Which importance score picks the best cubic operators

Example 1: nitrosamine with its N1–N2 bond stretched to 1.50 Å, in 6-31G

Nitrosamine (H₂N₂O, SMILES NN=O, with its heavy atoms numbered from the left), with its N1–N2 bond stretched from 1.31 to 1.50 Å. Its nuclei are fixed at these points, in Å:
N1 0.197 −1.118 0
N2 −0.522 0.199 0
O 0.177 1.197 0
H4 1.217 −1.184 0
H5 −0.361 −1.956 0
We keep 18 electrons in 28 localized RHF/6-31G orbitals, and freeze 6 core electrons. Filled in Hartree–Fock: 1 = pz(N1), 2 = σ(N1–N2), 3 = σ(N1–H4), 4 = σ(N1–H5), 5 = sp(N2), 6 = σ(N2–O), 7 = πz(N2–O), 8 = s(O), 9 = p(O). Empty: 10 = σ*(N1–N2), 11 = σ*(N1–H4), 12 = σ*(N1–H5), 13 = σ*(N2–O), 14 = πz*(N2–O). Outer (empty, and beyond the valence shells): 15–18 = s, px, py, pz on N1; 19–22 = s, px, py, pz on N2; 23–26 = s, px, py, pz on O; 27 = s on H4; 28 = s on H5.

H is the Hamiltonian in these orbitals, defined by its integrals rounded to doubles, and E₀ is its lowest singlet energy, in this finite basis and not the continuum. Energies are in millihartree, measured from the Hartree–Fock energy, rounded to −184.70878 hartree. Hartree–Fock means the solution that our iterations reach, which need not be the lowest. Bounds are proved, rounding errors included, and other numbers are only computed. The bounds are rounded outwards, and the windows between them come from the printed numbers. A solve can stop short of its optimum, usually by under 0.1 millihartree, so two solves of the same program can differ slightly.

A lower bound L comes from a semidefinite program that writes H − L as a sum of squares, plus terms that vanish at this electron number and spin. The P, Q and G conditions supply the squares O†O in which O is a sum of terms a_p a_q (P), of terms a†_p a†_q (Q), or of terms a†_p a_q and a constant (G). The T2′ condition supplies (C + u)†(C + u) + (C + v)(C + v)†, whose three-body parts cancel. Here C is a sum of cubic terms a†_p a_q a_r, and u and v are sums of single annihilators. We use the doublet part of T2′, in which C has spin ½ and is a sum of terms E_pq a_r, where E_pq = a†_p↑ a_q↑ + a†_p↓ a_q↓. The dual program minimizes the energy over one- and two-electron density matrices that give the vanishing terms a zero mean and no allowed square a negative one. No real state need have these relaxed density matrices. A square's mean is a quadratic form in its coefficients, so each condition says that this form's matrix has no negative eigenvalue. To write it, we normal-order the terms with respect to Hartree–Fock, and count distinct products of spin-orbital operators as orthonormal.

An upper bound comes from a trial state, for which we try two or more choices of orbitals and starting point, suggested by a rough solve with T2′, and keep the most promising. Apart from the bound, we compute the state's second-order perturbation correction, from a random sample of its terms if there are too many to sum.

A selected-CI trial state of about 500,000 determinants in localized orbitals gives E₀ ≤ −386.2, and second-order perturbation theory would lower its energy by 8.0. P, Q and G give E₀ ≥ −506.1, so the window between the bounds is 119.9 wide.

The whole T2′ matrix has rows for 28³ = 21952 index triples pqr. It gives E₀ ≥ −399.6, a window of 13.4. We now start from no triples, and add them in batches. In each round every score below proposes the remaining triples that it ranks highest, we solve with each proposal, and we keep the one that gains most. The batches' sizes are drawn at random, first as 2% to 4% of all triples and then as 45% to 90% of those that we have, and rounded to one figure. We stop once we have 97% of the whole matrix's gain, or when the next batch, before rounding, would take us past 70% of its triples. The triples pqr and prq go together, with the larger of their scores. We work out the scores with energies in hartree, and add 10⁻⁷ d_p d_q d_r to break ties. Here d_p is how far the trial state's occupation of p lies from Hartree–Fock's.
- least change: the least of d_p, d_q and d_r.
- occupied indices: how many of p, q and r are occupied in Hartree–Fock.
- occupied annihilators: how many of q and r are occupied in Hartree–Fock.
- exchange: the exchange integral (pq|qp) times d_r.
- eigenvectors: the squared coefficient of the triple in the ten lowest eigenvectors of the whole T2′ matrix at the present relaxed density matrices, each weighted by the size of its eigenvalue, and averaged over pqr and prq.
- weighted eigenvectors: the triple's diagonal element in the whole T2′ matrix at the present relaxed density matrices, times its squared coefficient in the ten lowest eigenvectors, each weighted by the size of its eigenvalue, and averaged over pqr and prq.

In order of the orbitals, d = 0.059, 0.049, 0.025, 0.025, 0.033, 0.030, 0.087, 0.017, 0.036, 0.068, 0.024, 0.021, 0.036, 0.126, 0.003, 0.003, 0.004, 0.015, 0.007, 0.008, 0.003, 0.005, 0.008, 0.011, 0.008, 0.008, 0.002, 0.002.

Before trying a change, we find the lowest and the fifth-lowest eigenvalue of the enlarged T2′ matrix at the present relaxed density matrices, in thousandths. A negative eigenvalue is a violation, and any above −0.05 is shown as 0. For each proposal we also give its two highest triples, and its commonest patterns. A pattern such as e†ff says that p is an empty valence orbital and q and r are filled, and o is outer.

Round 1, with a batch of at most 600 triples.
score | highest triples | patterns | lowest eigenvalue | fifth
least change | (14,14,14) (7,14,14) | f†fe 31%, f†ff 24%, e†fe 17% | −14.9 | −10.2
occupied indices | (7,7,7) (1,7,7) | f†ff 100% | −4.5 | −1.8
occupied annihilators | (14,7,7) (7,7,7) | f†ff 59%, e†ff 38% | −5.7 | −1.9
exchange | (6,14,6) (8,14,8) | o†fo 25%, f†ff 23%, f†fe 15% | −11.5 | −3.8
eigenvectors | (7,14,14) (14,14,7) | f†ff 30%, f†fe 28%, e†fe 17% | −17.7 | −11.6
weighted eigenvectors | (7,14,14) (14,7,7) | e†ff 23%, f†ee 18%, f†eo 14% | −23.7 | −15.1
Gains (here and below, from the unrounded bounds), largest first: weighted eigenvectors 15.3, eigenvectors 9.4, least change 3.9, exchange 2.1, occupied annihilators 0.44, occupied indices 0.16.
The best proposal makes 599 triples and gives E₀ ≥ −490.8, a window of 104.6.

Round 2, with a batch of at most 500 triples.
score | highest triples | patterns | lowest eigenvalue | fifth
least change | (10,14,7) (14,10,10) | f†fe 36%, f†ff 34%, e†fe 15% | −7.0 | −5.9
occupied indices | (2,7,7) (7,1,1) | f†ff 100% | −5.7 | −4.1
occupied annihilators | (2,7,7) (10,7,1) | f†ff 67%, e†ff 29% | −5.3 | −3.3
exchange | (6,14,6) (8,14,8) | o†fo 34%, f†ff 19%, o†eo 17% | −8.7 | −6.1
eigenvectors | (4,4,4) (3,3,3) | f†ff 36%, f†fe 35%, e†fe 12% | −11.8 | −8.3
weighted eigenvectors | (4,28,28) (14,10,10) | f†eo 30%, f†ff 15%, f†oo 12% | −15.3 | −10.2
Gains, largest first: weighted eigenvectors 20.6, eigenvectors 12.6, exchange 11.8, least change 6.5, occupied indices 4.6, occupied annihilators 4.4.
The best proposal makes 1099 triples and gives E₀ ≥ −470.2, a window of 84.0.

Round 3, with a batch of at most 600 triples.
score | highest triples | patterns | lowest eigenvalue | fifth
least change | (7,1,1) (2,14,7) | f†ff 40%, f†fe 35%, e†fe 12% | −3.7 | −2.9
occupied indices | (2,7,7) (7,1,1) | f†ff 100% | −4.0 | −2.8
occupied annihilators | (2,7,7) (7,1,1) | f†ff 67%, e†ff 25% | −3.3 | −1.9
exchange | (6,14,6) (8,14,8) | o†fo 37%, o†eo 23%, f†fe 13% | −4.6 | −3.3
eigenvectors | (8,14,7) (1,13,7) | f†fe 27%, f†ff 26%, e†fo 11% | −6.9 | −4.9
weighted eigenvectors | (1,13,7) (8,26,26) | f†eo 27%, f†fe 16%, f†oo 14% | −9.3 | −5.3
Gains, largest first: weighted eigenvectors 16.7, exchange 10.6, eigenvectors 10.5, occupied indices 4.5, least change 4.3, occupied annihilators 3.9.
The best proposal makes 1698 triples and gives E₀ ≥ −453.5, a window of 67.3.

Round 4, with a batch of at most 1000 triples.
score | highest triples | patterns | lowest eigenvalue | fifth
least change | (14,10,2) (2,7,7) | f†ff 34%, f†fe 33%, e†fe 17% | −2.7 | −2.1
occupied indices | (2,7,7) (9,7,7) | f†ff 52%, f†fe 31%, e†ff 11% | −2.1 | −1.6
occupied annihilators | (2,7,7) (9,7,7) | f†ff 51%, o†ff 29%, e†ff 20% | −2.6 | −1.8
exchange | (6,14,6) (4,14,4) | o†fo 29%, o†eo 19%, f†fo 13% | −3.7 | −2.6
eigenvectors | (26,26,10) (9,13,6) | f†fe 15%, o†fo 14%, f†ff 13% | −5.5 | −4.2
weighted eigenvectors | (22,7,7) (18,14,14) | o†ff 14%, f†oo 14%, f†eo 14% | −6.1 | −4.3
Gains, largest first: weighted eigenvectors 16.8, eigenvectors 12.9, exchange 12.0, occupied annihilators 5.6, least change 4.5, occupied indices 3.4.
The best proposal makes 2697 triples and gives E₀ ≥ −436.7, a window of 50.5.

Round 5, with a batch of at most 2000 triples.
score | highest triples | patterns | lowest eigenvalue | fifth
least change | (7,2,2) (1,2,2) | f†fe 26%, f†ff 21%, e†fe 14% | −1.8 | −1.5
occupied indices | (7,2,2) (3,7,7) | f†fo 33%, f†fe 25%, f†ff 21% | −1.6 | −1.2
occupied annihilators | (7,2,2) (3,7,7) | o†ff 44%, f†ff 21%, f†fe 13% | −2.8 | −2.0
exchange | (6,14,6) (26,26,14) | o†fo 21%, f†fo 14%, o†eo 14% | −3.4 | −2.5
eigenvectors | (27,27,1) (27,27,14) | o†fo 27%, e†fo 16%, o†eo 14% | −4.2 | −3.4
weighted eigenvectors | (22,14,6) (6,8,8) | f†oo 12%, o†ff 11%, f†fo 11% | −4.2 | −3.5
Gains, largest first: weighted eigenvectors 20.3, eigenvectors 17.3, exchange 16.5, occupied annihilators 11.1, occupied indices 6.1, least change 5.5.
The best proposal makes 4696 triples and gives E₀ ≥ −416.5, a window of 30.3.

Round 6, with a batch of at most 3000 triples.
score | highest triples | patterns | lowest eigenvalue | fifth
least change | (7,2,2) (2,14,9) | f†fo 17%, f†fe 13%, f†ff 10% | −1.1 | −0.9
occupied indices | (7,2,2) (2,9,7) | f†fo 55%, o†ff 18%, f†fe 13% | −1.2 | −0.7
occupied annihilators | (7,2,2) (14,3,2) | o†ff 22%, f†fo 19%, o†fe 14% | −1.9 | −1.1
exchange | (23,23,14) (21,21,14) | o†fo 20%, f†fo 14%, o†eo 12% | −1.7 | −1.5
eigenvectors | (16,16,1) (18,15,1) | o†fo 34%, o†eo 17%, e†fo 15% | −2.4 | −1.9
weighted eigenvectors | (22,14,1) (14,15,14) | f†fo 14%, o†fo 13% | −2.4 | −2.0
Gains, largest first: weighted eigenvectors 12.2, exchange 10.8, eigenvectors 10.2, occupied annihilators 6.4, occupied indices 4.8, least change 4.5.
The best proposal makes 7696 triples and gives E₀ ≥ −404.2, a window of 18.0.

Round 7, with a batch of at most 7000 triples.
score | highest triples | patterns | lowest eigenvalue | fifth
least change | (1,9,2) (13,14,9) | o†fo 17%, f†fo 15% | −1.1 | −0.7
occupied indices | (7,6,2) (7,3,2) | o†fo 26%, f†fo 22%, e†fo 12% | −1.1 | −0.7
occupied annihilators | (14,4,2) (14,9,6) | o†fo 40%, f†fo 22%, e†fo 12% | −1.1 | −0.7
exchange | (16,16,14) (27,27,7) | o†fo 23%, o†eo 15%, o†oo 13% | −1.0 | −0.7
eigenvectors | (26,26,8) (8,6,1) | o†fo 35%, o†oo 20%, o†eo 18% | −1.0 | −0.8
weighted eigenvectors | (8,6,1) (26,26,8) | o†fo 24%, o†eo 12%, o†oo 10% | −1.2 | −0.9
Gains, largest first: weighted eigenvectors 4.1, exchange 3.8, occupied indices 3.6, occupied annihilators 3.6, least change 3.1, eigenvectors 3.1.
The best proposal makes 14695 triples and gives E₀ ≥ −400.1, a window of 13.9.

So 67% of the triples gain 106.0 of the possible 106.5, or 100%.

Example 2: triazene with the three bonds at N1 in one plane, in 6-31G

The definitions and methods carry over from above, with every symbol now referring to this example.

Triazene (H₃N₃, SMILES NN=N, with its heavy atoms numbered from the left), with the three bonds at N1 in one plane. Its nuclei are fixed at these points, in Å:
N1 −0.103 0.147 −1.029
N2 0.027 −0.499 0.111
N3 0.11 0.081 1.177
H4 −0.141 1.167 −1.074
H5 −0.167 −0.393 −1.874
H6 0.072 1.122 1.134
We keep 18 electrons in 30 localized RHF/6-31G orbitals, and freeze 6 core electrons. Filled in Hartree–Fock: 1 = p(N1), 2 = σ(N1–N2), 3 = σ(N1–H4), 4 = σ(N1–H5), 5 = sp(N2), 6 = σ(N2–N3), 7 = π(N2–N3), 8 = sp(N3), 9 = σ(N3–H6). Empty: 10 = σ*(N1–N2), 11 = σ*(N1–H4), 12 = σ*(N1–H5), 13 = σ*(N2–N3), 14 = π*(N2–N3), 15 = σ*(N3–H6). Outer (empty, and beyond the valence shells): 16–19 = s, px, py, pz on N1; 20–23 = s, px, py, pz on N2; 24–27 = s, px, py, pz on N3; 28 = s on H4; 29 = s on H5; 30 = s on H6.

Energies are in millihartree, measured from the Hartree–Fock energy, rounded to −164.90988 hartree.

A selected-CI trial state of about 1 million determinants in localized orbitals gives E₀ ≤ −357.0, and second-order perturbation theory would lower its energy by 6.4. P, Q and G give E₀ ≥ −478.2, so the window between the bounds is 121.2 wide.

The whole T2′ matrix has rows for 30³ = 27000 index triples pqr. It gives E₀ ≥ −367.3, a window of 10.3. We now start from no triples, and add them in batches. Here d_p is how far the trial state's occupation of p lies from Hartree–Fock's, and Γ_ps,qr = Σ_στ ⟨a†_pσ a†_sτ a_rτ a_qσ⟩ is the two-electron density matrix.
- median change: the median of d_p, d_q and d_r.
- relaxed Γ: the sum of Γ_ps,qr² over s in the present relaxed density matrices, for p and s different from q and r.
- discrepancy: the sum over s of the squared difference between the present relaxed Γ_ps,qr and the trial state's.
- random: a random number.

In order of the orbitals, d = 0.040, 0.030, 0.026, 0.025, 0.031, 0.025, 0.083, 0.028, 0.030, 0.034, 0.025, 0.021, 0.026, 0.102, 0.031, 0.003, 0.015, 0.003, 0.004, 0.006, 0.005, 0.009, 0.003, 0.006, 0.007, 0.004, 0.009, 0.002, 0.002, 0.002.

Round 1, with a batch of at most 700 triples.
score | highest triples | patterns | lowest eigenvalue | fifth
least change | (14,14,14) (7,14,14) | f†fe 30%, f†ff 28%, e†fe 15% | −14.6 | −8.3
median change | (14,14,14) (7,14,14) | f†fe 15%, f†ff 13%, f†fo 13% | −11.7 | −6.7
occupied indices | (7,7,7) (1,7,7) | f†ff 100% | −3.4 | −1.4
relaxed Γ | (7,14,14) (14,7,7) | e†ff 32%, f†ee 23%, f†eo 17% | −16.4 | −9.2
discrepancy | (8,8,1) (8,8,5) | e†ff 29%, f†fe 29%, f†ff 23% | −15.7 | −8.0
eigenvectors | (7,14,14) (14,14,7) | f†ff 34%, f†fe 26%, e†fe 16% | −14.3 | −11.2
random | (19,10,10) (25,13,5) | o†oo 14%, o†fo 13%, o†eo 11% | 0 | 0
Gains (here and below, from the unrounded bounds), largest first: relaxed Γ 14.8, eigenvectors 10.9, discrepancy 8.2, least change 2.7, median change 1.9, occupied indices 0.12, random 0.00.
The best proposal makes 699 triples and gives E₀ ≥ −463.4, a window of 106.4.

Round 2, with a batch of at most 600 triples.
score | highest triples | patterns | lowest eigenvalue | fifth
least change | (14,14,14) (14,14,7) | f†ff 36%, f†fe 35%, e†fe 17% | −16.2 | −11.9
median change | (14,14,14) (14,14,7) | f†fo 16%, f†fe 16%, f†ff 15% | −13.3 | −9.3
occupied indices | (7,7,7) (1,7,7) | f†ff 100% | −10.7 | −8.4
relaxed Γ | (7,30,14) (13,6,1) | o†ff 30%, f†eo 28%, e†ff 20% | −8.0 | −5.5
discrepancy | (1,8,1) (5,8,5) | f†fe 34%, f†ff 33%, e†ff 14% | −15.6 | −10.8
eigenvectors | (14,14,14) (1,7,1) | f†ff 36%, f†fe 35%, e†fe 16% | −16.4 | −14.1
random | (2,25,6) (30,30,30) | o†fo 17%, o†oo 12%, o†eo 11% | −2.8 | −1.8
Gains, largest first: eigenvectors 23.6, discrepancy 19.8, relaxed Γ 18.2, least change 15.0, median change 11.9, occupied indices 11.7, random 3.2.
The best proposal makes 1299 triples and gives E₀ ≥ −439.8, a window of 82.8.

Round 3, with a batch of at most 700 triples.
score | highest triples | patterns | lowest eigenvalue | fifth
least change | (1,7,7) (7,1,1) | f†fe 33%, f†ff 28%, e†fe 19% | −2.8 | −1.9
median change | (10,14,14) (2,14,14) | f†fo 17%, o†fe 11%, e†fo 11% | −3.5 | −2.4
occupied indices | (1,7,7) (5,7,7) | f†ff 73%, f†fe 18% | −3.4 | −1.9
relaxed Γ | (10,7,7) (7,30,14) | o†ff 33%, f†eo 29%, e†ff 17% | −6.4 | −4.7
discrepancy | (2,14,2) (4,11,4) | o†ff 24%, f†fe 19%, e†ff 19% | −5.1 | −3.6
eigenvectors | (10,14,14) (4,9,4) | f†fe 20%, f†ff 19%, e†fe 16% | −5.3 | −4.3
random | (30,30,11) (11,28,18) | o†fo 17%, o†oo 16% | −1.5 | −1.0
Gains, largest first: relaxed Γ 22.2, discrepancy 14.3, eigenvectors 11.2, median change 7.1, least change 5.0, occupied indices 4.3, random 3.5.
The best proposal makes 1998 triples and gives E₀ ≥ −417.6, a window of 60.6.

Round 4, with a batch of at most 1000 triples.
score | highest triples | patterns | lowest eigenvalue | fifth
least change | (7,1,1) (10,14,14) | f†fe 34%, e†fe 26%, f†ff 21% | −2.9 | −2.1
median change | (10,14,14) (13,14,14) | o†fe 13%, f†fo 12%, e†fo 12% | −2.9 | −2.1
occupied indices | (5,7,7) (2,7,7) | f†ff 51%, f†fe 34% | −2.8 | −1.8
relaxed Γ | (12,9,2) (18,2,2) | f†eo 30%, o†ff 28%, f†oo 16% | −3.5 | −2.4
discrepancy | (2,14,2) (4,11,4) | o†ff 28%, f†fe 24%, f†fo 17% | −3.6 | −2.1
eigenvectors | (4,9,4) (10,14,14) | f†fe 20%, f†ff 17%, o†fo 13% | −5.6 | −4.2
random | (15,17,6) (4,26,2) | o†oo 18%, o†fo 16%, f†fo 11% | −1.2 | −0.9
Gains, largest first: relaxed Γ 13.0, eigenvectors 12.8, discrepancy 9.0, median change 6.0, least change 5.4, occupied indices 4.5, random 3.1.
The best proposal makes 2998 triples and gives E₀ ≥ −404.5, a window of 47.5.

Round 5, with a batch of at most 2000 triples.
score | highest triples | patterns | lowest eigenvalue | fifth
least change | (10,14,14) (10,14,10) | f†fe 36%, f†ff 25%, e†fe 25% | −4.9 | −3.5
median change | (10,14,14) (13,14,14) | f†fo 13%, e†eo 13%, o†fe 13% | −3.4 | −2.5
occupied indices | (2,7,7) (9,7,7) | f†fe 36%, f†fo 30%, f†ff 25% | −4.3 | −2.8
relaxed Γ | (3,21,17) (5,21,17) | f†oo 25%, f†eo 23%, o†ff 20% | −3.0 | −2.4
discrepancy | (2,14,2) (4,11,4) | f†fo 27%, f†fe 18%, o†ff 17% | −4.6 | −3.3
eigenvectors | (10,14,14) (4,9,4) | f†fe 16%, o†fo 16%, f†ff 13% | −6.8 | −5.3
random | (9,1,1) (18,29,4) | o†oo 15%, o†fo 15%, o†eo 11% | −2.4 | −1.4
Gains, largest first: eigenvectors 17.5, discrepancy 11.5, relaxed Γ 10.9, least change 7.8, median change 7.5, occupied indices 6.5, random 4.9.
The best proposal makes 4998 triples and gives E₀ ≥ −387.0, a window of 30.0.

Round 6, with a batch of at most 4000 triples.
score | highest triples | patterns | lowest eigenvalue | fifth
least change | (7,10,5) (15,14,1) | f†fo 14%, o†fe 10% | −1.8 | −1.4
median change | (14,14,12) (14,17,14) | f†fo 24%, o†fe 15%, e†fo 13% | −2.4 | −1.6
occupied indices | (3,7,7) (4,7,7) | f†fo 55%, o†ff 15% | −1.7 | −1.2
relaxed Γ | (5,25,17) (17,5,4) | f†oo 31%, f†eo 20%, o†ff 14% | −2.0 | −1.7
discrepancy | (6,11,6) (7,11,7) | f†oo 26%, f†fo 17%, f†eo 15% | −2.0 | −1.7
eigenvectors | (20,20,17) (19,19,18) | o†fo 27%, e†fo 14%, o†oo 10% | −2.8 | −2.2
random | (23,22,18) (2,15,7) | o†fo 17%, o†oo 16%, o†eo 11% | −1.2 | −1.0
Gains, largest first: eigenvectors 12.0, relaxed Γ 11.6, discrepancy 11.6, median change 8.6, occupied indices 7.0, least change 6.0, random 5.7.
The best proposal makes 8997 triples and gives E₀ ≥ −375.0, a window of 18.0.

Round 7, with a batch of at most 5000 triples.
score | highest triples | patterns | lowest eigenvalue | fifth
least change | (7,10,5) (10,15,14) | f†fo 15%, o†fe 10% | −0.8 | −0.6
median change | (14,24,14) (14,26,14) | f†fo 24%, o†fe 15%, f†eo 13% | −0.8 | −0.6
occupied indices | (7,9,5) (7,2,2) | f†fo 38%, o†fe 12%, o†ff 12% | −0.9 | −0.6
relaxed Γ | (20,6,1) (17,5,4) | f†oo 32%, f†eo 19%, o†ff 12% | −1.0 | −0.8
discrepancy | (9,12,9) (4,15,4) | f†oo 31%, f†eo 17%, f†fo 15% | −1.0 | −0.8
eigenvectors | (27,13,8) (28,11,4) | o†fo 26%, o†eo 24%, e†fo 14% | −0.9 | −0.7
random | (7,24,5) (6,27,1) | o†oo 17%, o†fo 15%, o†eo 12% | −0.5 | −0.4
Gains, largest first: relaxed Γ 6.0, discrepancy 5.9, occupied indices 4.5, median change 4.3, least change 3.5, eigenvectors 3.2, random 2.7.
The best proposal makes 13997 triples and gives E₀ ≥ −369.0, a window of 12.0.

So 52% of the triples gain 109.2 of the possible 110.9, or 98%.

Example 3: the nitronium ion with its O1–N–O3 angle at 145°, in 6-31G

The definitions and methods carry over from above, with every symbol now referring to this example.

The nitronium ion (NO₂⁺, SMILES O=[N+]=O, with its heavy atoms numbered from the left), with its O1–N–O3 angle set to 145°. Its nuclei are fixed at these points, in Å:
O1 0 −1.04 0.1
N 0 0 −0.228
O3 0 1.04 0.1
We keep 16 electrons in 24 localized RHF/6-31G orbitals, and freeze 6 core electrons. Filled in Hartree–Fock: 1 = sp(O1), 2 = σ(O1–N), 3 = π(O1–N), 4 = πx(O1–N), 5 = σ(N–O3), 6 = π(N–O3), 7 = πx(N–O3), 8 = sp(O3). Empty: 9 = σ*(O1–N), 10 = πx*(O1–N–O3), 11 = π*(O1–N–O3), 12 = σ*(N–O3). Outer (empty, and beyond the valence shells): 13–16 = s, px, py, pz on O1; 17–20 = s, px, py, pz on N; 21–24 = s, px, py, pz on O3.

Energies are in millihartree, measured from the Hartree–Fock energy, rounded to −203.46982 hartree.

A selected-CI trial state of about 1 million determinants in natural orbitals gives E₀ ≤ −414.9, and second-order perturbation theory would lower its energy by 2.7. P, Q and G give E₀ ≥ −514.4, so the window between the bounds is 99.5 wide.

The whole T2′ matrix has rows for 24³ = 13824 index triples pqr. It gives E₀ ≥ −421.7, a window of 6.8. We now start from no triples, and add them in batches. Here d_p is how far the trial state's occupation of p lies from Hartree–Fock's, and Γ_ps,qr = Σ_στ ⟨a†_pσ a†_sτ a_rτ a_qσ⟩ is the two-electron density matrix.
- occupied annihilators: how many of q and r are occupied in Hartree–Fock.
- exchange: the exchange integral (pq|qp) times d_r.
- integrals: the sum of (pq|sr)² over s ≠ r.
- discrepancy: the sum over s of the squared difference between the present relaxed Γ_ps,qr and the trial state's.

In order of the orbitals, d = 0.018, 0.022, 0.074, 0.067, 0.022, 0.074, 0.067, 0.018, 0.033, 0.115, 0.113, 0.033, 0.006, 0.008, 0.005, 0.007, 0.003, 0.004, 0.003, 0.004, 0.006, 0.008, 0.005, 0.007.

Round 1, with a batch of at most 500 triples.
score | highest triples | patterns | lowest eigenvalue | fifth
least change | (10,10,10) (10,11,10) | f†fe 26%, e†fe 25%, f†ff 13% | −16.5 | −11.4
occupied indices | (3,3,3) (3,6,3) | f†ff 100% | −2.7 | −0.9
occupied annihilators | (10,3,3) (10,6,3) | f†ff 51%, e†ff 42% | −11.9 | −0.8
exchange | (5,10,5) (2,10,2) | f†ff 21%, o†fo 19%, o†eo 19% | −8.8 | −6.8
integrals | (8,8,6) (1,3,1) | f†fe 15%, f†fo 15%, f†ff 14% | −11.2 | −4.6
discrepancy | (7,7,6) (4,4,3) | f†ff 27%, e†ff 26%, f†ee 15% | −14.6 | −9.5
eigenvectors | (4,10,4) (7,10,7) | f†fe 34%, f†ff 21%, e†fe 18% | −16.4 | −13.6
Gains (here and below, from the unrounded bounds), largest first: discrepancy 9.4, integrals 5.1, eigenvectors 4.6, occupied annihilators 2.9, least change 2.3, exchange 2.3, occupied indices 0.09.
The best proposal makes 500 triples and gives E₀ ≥ −505.0, a window of 90.1.

Round 2, with a batch of at most 400 triples.
score | highest triples | patterns | lowest eigenvalue | fifth
least change | (11,10,10) (10,11,11) | f†fe 33%, e†fe 29%, e†ee 14% | −12.9 | −8.9
occupied indices | (6,3,3) (3,6,6) | f†ff 94% | −7.9 | −3.4
occupied annihilators | (10,3,3) (10,6,6) | f†ff 50%, e†ff 28%, o†ff 22% | −10.1 | −2.1
exchange | (12,12,10) (9,10,9) | o†fo 32%, o†eo 26%, f†fe 13% | −7.8 | −6.0
integrals | (8,8,8) (1,1,1) | f†fo 21%, o†fo 15%, o†eo 13% | −6.5 | −5.3
discrepancy | (12,8,1) (9,8,1) | o†ff 28%, f†eo 26%, e†ff 14% | −10.2 | −5.4
eigenvectors | (7,10,7) (4,10,4) | f†fe 36%, e†fe 17%, f†ff 11% | −12.1 | −9.7
Gains, largest first: discrepancy 13.6, eigenvectors 11.4, integrals 11.1, exchange 9.9, least change 8.0, occupied annihilators 5.6, occupied indices 4.8.
The best proposal makes 900 triples and gives E₀ ≥ −491.3, a window of 76.4.

Round 3, with a batch of at most 800 triples.
score | highest triples | patterns | lowest eigenvalue | fifth
least change | (11,10,10) (10,11,11) | f†fe 40%, f†ff 25%, e†fe 19% | −11.5 | −6.0
occupied indices | (6,3,3) (3,6,6) | f†fe 44%, f†ff 43% | −10.4 | −4.9
occupied annihilators | (10,3,3) (10,6,6) | o†ff 49%, f†ff 42% | −8.3 | −2.3
exchange | (12,12,10) (9,10,9) | o†fo 28%, o†eo 18%, f†fe 12% | −8.9 | −5.6
integrals | (8,8,8) (1,1,1) | o†fo 20%, f†fo 18% | −9.3 | −6.1
discrepancy | (8,14,10) (1,22,10) | o†ff 26%, f†eo 22%, f†oo 15% | −10.2 | −6.7
eigenvectors | (10,10,4) (10,10,7) | f†fe 29%, e†fe 14%, f†ff 11% | −11.4 | −8.5
Gains, largest first: discrepancy 25.0, integrals 23.8, exchange 20.1, eigenvectors 18.5, occupied annihilators 12.8, least change 11.9, occupied indices 11.1.
The best proposal makes 1700 triples and gives E₀ ≥ −466.4, a window of 51.5.

Round 4, with a batch of at most 1000 triples.
score | highest triples | patterns | lowest eigenvalue | fifth
least change | (11,10,10) (10,11,11) | f†fe 39%, f†ff 31% | −8.3 | −3.8
occupied indices | (4,3,3) (7,3,3) | f†fe 35%, f†ff 31%, f†fo 25% | −5.7 | −2.9
occupied annihilators | (10,3,3) (10,6,6) | o†ff 42%, f†ff 31%, f†fe 19% | −6.3 | −3.1
exchange | (16,16,10) (24,24,10) | o†fo 29%, o†eo 16%, f†fo 14% | −5.5 | −3.5
integrals | (8,21,8) (1,13,1) | o†fo 21%, f†fo 15%, e†eo 11% | −5.4 | −3.7
discrepancy | (16,4,4) (24,7,7) | f†oo 20%, o†ff 19%, f†fe 12% | −7.8 | −4.2
eigenvectors | (11,10,10) (10,11,11) | f†fe 22%, o†fo 16%, f†ff 13% | −8.9 | −5.3
Gains, largest first: integrals 20.9, discrepancy 18.3, eigenvectors 18.1, exchange 16.1, occupied annihilators 10.1, least change 9.4, occupied indices 8.1.
The best proposal makes 2700 triples and gives E₀ ≥ −445.5, a window of 30.6.

Round 5, with a batch of at most 2000 triples.
score | highest triples | patterns | lowest eigenvalue | fifth
least change | (11,10,10) (10,11,11) | f†fe 17%, f†fo 16%, f†ff 14% | −8.4 | −3.9
occupied indices | (4,3,3) (7,3,3) | f†fo 52%, f†fe 17%, o†ff 16% | −5.8 | −2.3
occupied annihilators | (10,3,3) (10,6,6) | o†ff 21%, f†fe 15%, o†fe 15% | −8.0 | −3.1
exchange | (19,19,10) (19,19,11) | o†fo 17%, o†eo 12%, f†fo 11% | −6.8 | −3.4
integrals | (9,23,9) (1,16,15) | o†oo 15%, f†fo 14%, e†fo 10% | −6.0 | −2.9
discrepancy | (15,6,3) (23,6,3) | f†oo 25%, o†ff 16%, f†eo 12% | −7.5 | −4.0
eigenvectors | (3,10,4) (6,10,7) | e†fo 18%, f†fe 15%, o†fo 14% | −8.1 | −4.4
Gains, largest first: discrepancy 16.6, occupied annihilators 14.3, integrals 14.2, exchange 13.1, eigenvectors 12.0, least change 9.3, occupied indices 9.3.
The best proposal makes 4700 triples and gives E₀ ≥ −428.9, a window of 14.0.

Round 6, with a batch of at most 4000 triples.
score | highest triples | patterns | lowest eigenvalue | fifth
least change | (4,11,6) (4,6,6) | f†fo 19%, o†fo 16%, e†fo 11% | −2.2 | −1.5
occupied indices | (7,3,3) (4,6,6) | f†fo 30%, o†fo 20%, e†fo 16% | −2.2 | −1.3
occupied annihilators | (7,3,3) (4,6,6) | o†fo 31%, f†fo 30%, e†fo 16% | −2.1 | −1.3
exchange | (19,19,10) (19,19,11) | o†fo 23%, f†fo 16%, o†eo 14% | −2.3 | −1.6
integrals | (9,23,9) (15,16,1) | o†fo 19%, o†oo 17%, f†fo 15% | −2.1 | −1.5
discrepancy | (21,5,4) (13,7,2) | o†fo 20%, f†fo 17%, e†fo 12% | −2.3 | −1.8
eigenvectors | (24,10,10) (10,24,6) | o†fo 33%, o†eo 22%, e†fo 13% | −2.4 | −1.9
Gains, largest first: discrepancy 6.4, integrals 6.2, exchange 5.9, eigenvectors 5.6, occupied indices 5.3, occupied annihilators 5.2, least change 4.6.
The best proposal makes 8699 triples and gives E₀ ≥ −422.6, a window of 7.7.

So 63% of the triples gain 91.8 of the possible 92.7, or 99%.